Charge transfer with four strictly correlated electrons on 9 sites of a square lattice

A finite lattice model has four electrons, at most one per site. The sites are A (2,0), B (0,1), C (1,1), D (2,1), E (1,2), F (2,2), G (1,3), H (2,3), J (3,3):

      A
  B C D
    E F
    G H J

The gate-screened pair energy 100(1/r − 1/√(r² + 4)) is rounded to w = 55, 30, 15, 11, 6, 6, 5, 3 at squared distances r² = 1, 2, 4, 5, 8, 9, 10, 13. For 0 ≤ x ≤ 0.7 the mean occupations are ρ = A 0.2, B 0.1 + x, C 0.1 + x, D 0.3, E 0.4, F 0.6, G 0.6, H 1 − x, J 0.7 − x. A plan is a mixture of configurations (lists of occupied sites) with these means, and V(x) is the least mean repulsion of any plan.

The pair energies are
   B  C  D  E  F  G  H  J
A 11 30 55 11 15  5  6  5
B    55 15 30 11 11  6  3
C       55 55 30 15 11  6
D          30 55 11 15 11
E             55 55 30 11
F                30 55 30
G                   55 15
H                      55

Lower bounds. For a potential u on the sites, let c be the least of repulsion minus summed u over the 126 configurations. Averaging over a plan gives V(x) ≥ c + Σ u_i ρ_i(x), a line of slope u_B + u_C − u_H − u_J. Each u below is optimal at the stated x, and a configuration that attains c is in brackets.
1. At x = 0, u = (0, 2, 30, 34, 74, 113, 83, 144, 74) has c = 118 − 292 = −174 (AEHJ) and Σuρ = 356.4 − 186x, so V ≥ 182.4 − 186x.
2. At x = 0.7, u = (38, 65, 133, 89, 123, 79, 52, 26, 0) has c = 196 − 373 = −177 (ACEF) and Σuρ = 207.9 + 172x, so V ≥ 30.9 + 172x.
3. Lines 1 and 2 cross at x ≈ 0.42, where u = (0, 27, 69, 32, 69, 74, 55, 71, 1) has c = 94 − 167 = −73 (ABEH) and Σuρ = 195.9 + 24x, so V ≥ 122.9 + 24x.
4. Lines 1 and 3 cross at x ≈ 0.28, where u = (0, 9, 37, 34, 77, 89, 64, 105, 35) has c = 104 − 203 = −99 (ABFH) and Σuρ = 266.9 − 94x, so V ≥ 167.9 − 94x.
5. Lines 2 and 3 cross at x ≈ 0.62, where u = (0, 27, 95, 51, 95, 64, 40, 27, 1) has c = 143 − 217 = −74 (ACEH) and Σuρ = 155.6 + 94x, so V ≥ 81.6 + 94x.
6. Lines 1 and 4 cross at x ≈ 0.16, where u = (0, 2, 30, 34, 70, 89, 64, 105, 35) has c = 104 − 196 = −92 (ABFH) and Σuρ = 262.7 − 108x, so V ≥ 170.7 − 108x.
7. Lines 3 and 4 cross at x ≈ 0.38, where u = (0, 9, 37, 32, 77, 87, 64, 85, 15) has c = 94 − 171 = −77 (ABEH) and Σuρ = 231.1 − 54x, so V ≥ 154.1 − 54x.
8. Lines 3 and 5 cross at x = 0.59, where u = (0, 27, 76, 32, 76, 74, 55, 71, 1) has c = 94 − 174 = −80 (ABEH) and Σuρ = 199.4 + 31x, so V ≥ 119.4 + 31x.
9. Lines 4 and 7 cross at x ≈ 0.35, where u = (0, 9, 37, 32, 77, 87, 64, 103, 33) has c = 94 − 189 = −95 (ABEH) and Σuρ = 261.7 − 90x, so V ≥ 166.7 − 90x.

Upper bounds. At both ends, and wherever the highest line changes, a plan attains it:
x = 0: 0.3 DEHJ + 0.3 FGHJ + 0.1 AEHJ + 0.1 AFGH + 0.1 BFGH + 0.1 CFGH costs 0.3·152 + 0.3·240 + 0.1·118 + 0.1·166 + 0.1·168 + 0.1·196 = 182.4.
Lines 1 and 6, x = 11.7/78 = 0.15: 0.3 DEHJ + 0.25 BFGH + 0.15 CFGJ + 0.1 AEHJ + 0.1 AFGH + 0.1 CFGH costs 0.3·152 + 0.25·168 + 0.15·126 + 0.1·118 + 0.1·166 + 0.1·196 = 154.5.
Lines 6 and 4, x = 2.8/14 = 0.2: 0.2 BFGH + 0.2 CFGJ + 0.2 DEHJ + 0.1 AEFH + 0.1 AEHJ + 0.1 BDGH + 0.1 CFGH costs 0.2·168 + 0.2·126 + 0.2·152 + 0.1·172 + 0.1·118 + 0.1·113 + 0.1·196 = 149.1.
Lines 4 and 9, x = 1.2/4 = 0.3: 0.3 CFGJ + 0.2 BDEH + 0.1 AEFH + 0.1 AEHJ + 0.1 BDGH + 0.1 BFGH + 0.1 CFGH costs 0.3·126 + 0.2·126 + 0.1·172 + 0.1·118 + 0.1·113 + 0.1·168 + 0.1·196 = 139.7.
Lines 9 and 7, x = 12.6/36 = 0.35: 0.35 CFGJ + 0.2 BDEH + 0.1 ABEH + 0.1 AEFH + 0.1 BDGH + 0.1 CFGH + 0.05 BFGH costs 0.35·126 + 0.2·126 + 0.1·94 + 0.1·172 + 0.1·113 + 0.1·196 + 0.05·168 = 135.2.
Lines 7 and 3, x = 31.2/78 = 0.4: 0.3 BDEH + 0.3 CFGJ + 0.2 CFGH + 0.1 ABEH + 0.1 ABFG costs 0.3·126 + 0.3·126 + 0.2·196 + 0.1·94 + 0.1·83 = 132.5.
Lines 3 and 8, x = 3.5/7 = 0.5: 0.3 BDEH + 0.2 BCFG + 0.2 CFGJ + 0.1 ABEH + 0.1 ACFG + 0.1 CFGH costs 0.3·126 + 0.2·152 + 0.2·126 + 0.1·94 + 0.1·125 + 0.1·196 = 134.9.
Lines 8 and 5, x = 37.8/63 = 0.6: 0.4 BCFG + 0.3 BDEH + 0.1 ACEH + 0.1 ACFG + 0.1 CFGJ costs 0.4·152 + 0.3·126 + 0.1·143 + 0.1·125 + 0.1·126 = 138.
Lines 5 and 2, x = 50.7/78 = 0.65: 0.5 BCFG + 0.25 BDEH + 0.1 ACEH + 0.1 ACFG + 0.05 CDEJ costs 0.5·152 + 0.25·126 + 0.1·143 + 0.1·125 + 0.05·168 = 142.7.
x = 0.7: 0.5 BCFG + 0.2 BDEH + 0.1 ACEF + 0.1 ACEH + 0.1 BCDG costs 0.5·152 + 0.2·126 + 0.1·196 + 0.1·143 + 0.1·162 = 151.3.
Mixing neighbouring plans attains it in between, so V is exact throughout. Its greatest sag below its end-to-end chord is 32.13, and relative to that the largest gap was 91% with 2 lines, 36% with 3, 6.9% with 4, 4.5% with 5 or 6, 2.0% with 7 and 0.56% with 8.

At a kink two potentials are optimal, so their difference stops a combination of counts n from fluctuating:
x | slope | in every optimal plan
0.15 | −186 → −108 | 39n(HJ) + 24n(F) + 19n(G) + 4n(E) = 82, and also n(FHJ) = 2
0.2 | −108 → −94 | n(BCE) = 1
0.3 | −94 → −90 | n(DFHJ) = 2
0.35 | −90 → −54 | n(HJ) = 1
0.4 | −54 → 24 | 46n(C) + 32n(B) + 14n(AD) + 6n(E) + 5n(G) + n(F) = 52, and also n(BC) = 1
0.5 | 24 → 31 | n(CE) = 1
0.6 | 31 → 94 | 19n(CDE) − 10n(F) − 15n(G) − 44n(H) = −6, and also n(CD) = 1
0.65 | 94 → 172 | 39n(HJ) + 26n(G) + 23n(F) + 10n(E) = 49, and also n(FHJ) = 1
For any bias b between −186 and −108, V(x) − bx is least at x = 0.15.